Weighted clusters for a compass-type model on a five-coordinated tetragonal net, K = (−1, −0.6)

Spins 1/2 with Pauli matrices σ = (X, Y, Z) sit on an infinite five-coordinated tetragonal net. Its 3D cell has four sites (A1 to A4), and A4(0,−1,1) is A4 shifted by (0,−1,1) cells. Each cell's ten bonds form two symmetry classes:
class 1, K₁ = −1: x-bonds A1–A3, A1–A4(0,−1,1), A2–A3(0,1,1), A2–A4; y-bonds A1–A3(−1,0,0), A1–A4(0,0,1), A2–A3(0,0,1), A2–A4(1,0,0) (making separate nets)
class 2, K₂ = −0.6: z-bonds A1–A2, A3–A4(1,−1,0) (making dimers)
H = Σ K σᵞᵢσᵞⱼ counts each bond once. Here γ is the bond's own axis. Bound the ground-state energy per site, e.

Bounds are rounded outwards (lower ones down, upper ones up). Gaps and percentages come from the printed numbers.

Let k₁, k₂ be the means of ⟨σᵞσᵞ⟩ over each class. Then e = −2k₁ − 0.3 k₂. A symmetry that permutes the bonds' axes permutes X, Y and Z with them, by a rotation that includes time reversal if the permutation is odd. A site's half of its bonds splits by axis into anticommuting sums, with norms (1, 1, 0.3) at A1. Their squares add, so e ≥ −√(1² + 1² + 0.3²) ≥ −1.4457.

Any state bounds e from above. These repeat a unit along the given cell vectors, perhaps with commuting or disjoint gates on top, so that interval arithmetic can evaluate them on the infinite lattice.
optimized unit | repeated by | e ≤
four unentangled spins | (1,0,0) (0,1,0) (0,0,1) | −1 + 10⁻⁶
four spins with 10 commuting gates exp(−iθSᶻSᶻ), one a bond, in local axes | (1,0,0) (0,1,0) (0,0,1) | −1.1409
one 16-site cluster | (1,1,1) (1,−1,1) (0,0,2) | −1.0970
one 16-site cluster joined by four 4-site gates | (1,1,−2) (1,0,1) (0,1,1) | −1.1238

For Anderson's cluster bound, spread one cell's total couplings, −8 for k₁ and −1.2 for k₂, over the matching terms in a cluster, to make an operator W. Averaged over its symmetry copies, ⟨W⟩ = 4e in the ground state, so e ≥ λ/4 for its lowest eigenvalue λ. The weights can be tuned, and other terms added with weights that cancel over equivalent places, since neither changes that average. These are five of 46 clusters tried with tuned weights, each the best trade-off of bound and simplicity in its size range, except II, picked as a weaker contrast:
I, A1 with three of its five neighbours: A1, A2, A3, A4(0,0,1)
II, a hexagon: A1, A2, A4, A1(0,0,−1), A2(0,0,−1), A3
III, a class-1 bond with five of its eight neighbours: A1, A3, A2, A2(0,0,−1), A4(1,−1,0), A3(−1,0,0), A4(0,−1,1)
IV, a class-1 bond with seven of its eight neighbours: A1, A3, A2, A2(0,0,−1), A4(1,−1,0), A1(1,0,0), A3(−1,0,0), A4(0,−1,1), A2(0,−1,−1)
V, a class-1 bond with its eight neighbours and one further site: A1, A3, A2, A2(0,0,−1), A4(1,−1,0), A1(1,0,0), A3(−1,0,0), A4(0,−1,1), A2(0,−1,−1), A4(0,0,1), A4(0,−1,0)

The table has certified lower bounds on e, with the number of free weights in brackets. The gap is from a row's best bound to the best trial state's energy, relative to that energy's magnitude, 1.1409.
cluster | sites | bonds by class | equal weights | tuned weights | added pair terms | added four-site terms | gap | seconds
I | 4 | 2+1 | −1.4457 | none free | none free | none free | 27% | <0.1
II | 6 | 4+2 | −1.5722 | none free | −1.5722 (1) | none free | 38% | 0.2
III | 7 | 4+2 | −1.3966 | −1.3632 (4) | −1.3632 (30) | not run | 19% | 0.2
IV | 9 | 6+2 | −1.4049 | −1.3632 (6) | −1.2901 (58) | not run | 13% | 4
V | 11 | 7+3 | −1.4152 | −1.3605 (8) | −1.2614 (106) | not run | 11% | 32
On V, tuned weights close 20% of the gap from −1.4152 and added pair terms 36%. The 4 sites of I beat the 6 of II by 0.1265.

Number the sites of III from 1 to 7. Each row's terms share its weight evenly.
for | terms | equal weight | mean in a ground state of that W | tuned weight
k₁ | 1–2 | −2 | 0.556 | −2.7
k₁ | 1–6 | −2 | 0.574 | −2.7
k₁ | 1–7 | −2 | 0.771 | −1.3
k₁ | 2–4 | −2 | 0.771 | −1.3
k₂ | 1–3 | −0.6 | 0.172 | −0.8
k₂ | 2–5 | −0.6 | 0.231 | −0.4
Equal weights let k₁ be 0.556 on 1–2 but 0.771 on the equivalent 2–4. Tuning gives these two terms the weights −2.7 and −1.3, and both means become 0.652 in a mixture of the tuned W's lowest states. With these rounded weights, interval Cholesky factorization proves W ≥ −5.4531, so e ≥ −1.3633. The table's −1.3632 comes from a separate certificate, with the weights tuned to seven decimals.

The best lower bound is the table's entry for V with added pair terms, whose certificate isn't printed. So −1.2614 ≤ e ≤ −1.1409, which is 0.1409 to 0.2614 below the unentangled state's −1. Diagonalizing 16 sites with periods (1,1,0) (1,−1,0) (0,0,2) gives an uncertified −1.2452.
uncertified mean | optimum of cluster V | best trial state | difference × coefficient in e
k₁ | 0.6009 | 0.5506 | 0.1006
k₂ | 0.1987 | 0.1325 | 0.0199
The last column adds up to 0.1205, which is cluster V's gap.

Retuning cluster V, without added terms, at other values of K₂ gives these bounds, beside its uncertified means:
K₂ | e ≥ | k₁ | k₂
−1.2 | −1.4403 | 0.61 | 0.35
−1 | −1.4081 | 0.63 | 0.29
−0.8 | −1.3814 | 0.64 | 0.24
−0.4 | −1.3455 | 0.66 | 0.12
−0.2 | −1.3364 | 0.67 | 0.06
0.2 | −1.3364 | 0.67 | −0.06
Used as a trial state at another K₂, the original ground state has energy e + (0.5 k₂)(K₂ + 0.6), which can't be below that row's bound. Since e ≤ −1.1409, K₂ = 0.2 gives k₂ ≥ (−1.3364 + 1.1409)/0.4 ≥ −0.489.